A Delsarte–Yudin test of 11 mutually unbiased bases in dimension 11 as a ground state of (1 − r²)⁴ on ℂP¹⁰

N = 121 pure states of a system with 11 levels act as classical particles. Unit vectors x and y have the distance r = √(1 − |⟨x,y⟩|²). The energy E sums (1 − r²)⁴ over all 7260 pairs, and E₀ is its minimum. The candidate is 11 of the 12 mutually unbiased bases that are known to exist here.

Bounds are rounded outwards (lower ones down, upper ones up). Unlike other decimals, differences from a bound (also as percentages) use its printed value.

A vector is orthogonal to the 10 others of its basis, and has squared overlap 1/11 with the 110 in other bases.

With t = |⟨x,y⟩|², a pair has f(t) = t⁴. The zonal polynomials of ℂP¹⁰ are P₁ = (11t − 1)/10, P₂ = (78t² − 24t + 1)/55, P₃ = (455t³ − 273t² + 39t − 1)/220, … Decimals are calculated from unrounded values, and then rounded.
t | partners n | f | P₁ | P₂ | P₃
0 | 10 | 0 | −1/10 | 1/55 | −1/220
1/11 | 110 | 1/14641 | 0 | −13/1331 | 42/14641
So E/N = ½ Σ n f = 5/1331. The candidate's structure factors S_k = 1 + Σ n P_k are S₁ = 0, S₂ = 13/121, S₃ = 3381/2662, so it's a 1-design. Any configuration's S_k are sums of squares, and for h = Σ c_k P_k,
2E/N = 121c₀ − h(1) + Σ n (f − h) + Σ_(k≥1) c_k S_k.
A bound needs h ≤ f and c₁, c₂, … ≥ 0.

Interpolating f at its own 0, 1/11, 1/11 gives Newton coefficients 0, 1/1331, 3/121, and h = 7/29282 + (1060/190333) P₁ + (5/286) P₂. It proves E₀/N ≥ 0.002817, and misses the candidate by (c₂S₂)/2 ≈ 0.00094.

With S₁ = 0 the 120 partners have the mean t = 1/12, so Jensen's inequality suggests a tangent there. At t = 1/12, f = 1/20736 and f′ = 1/432, so the tangent is h = 5/76032 + (5/2376) P₁. The slack f − h = (1/48)(t − 1/12)²(1 + 8t + 48t²) is nonnegative on [0, 1). Hence E₀/N ≥ (121c₀ − h(1))/2 = (121 × 5/76032 − 5/2304)/2, and
0.002893 ≤ E₀/N ≤ 0.003757.

These bounds differ by 0.000864, which is 23% of the upper bound. Of the slack, 83.8% comes from t = 0 and 16.2% from t = 1/11. The best of 15 numerical descents stops 0.00093 per particle above the candidate, so its optimality is left open here.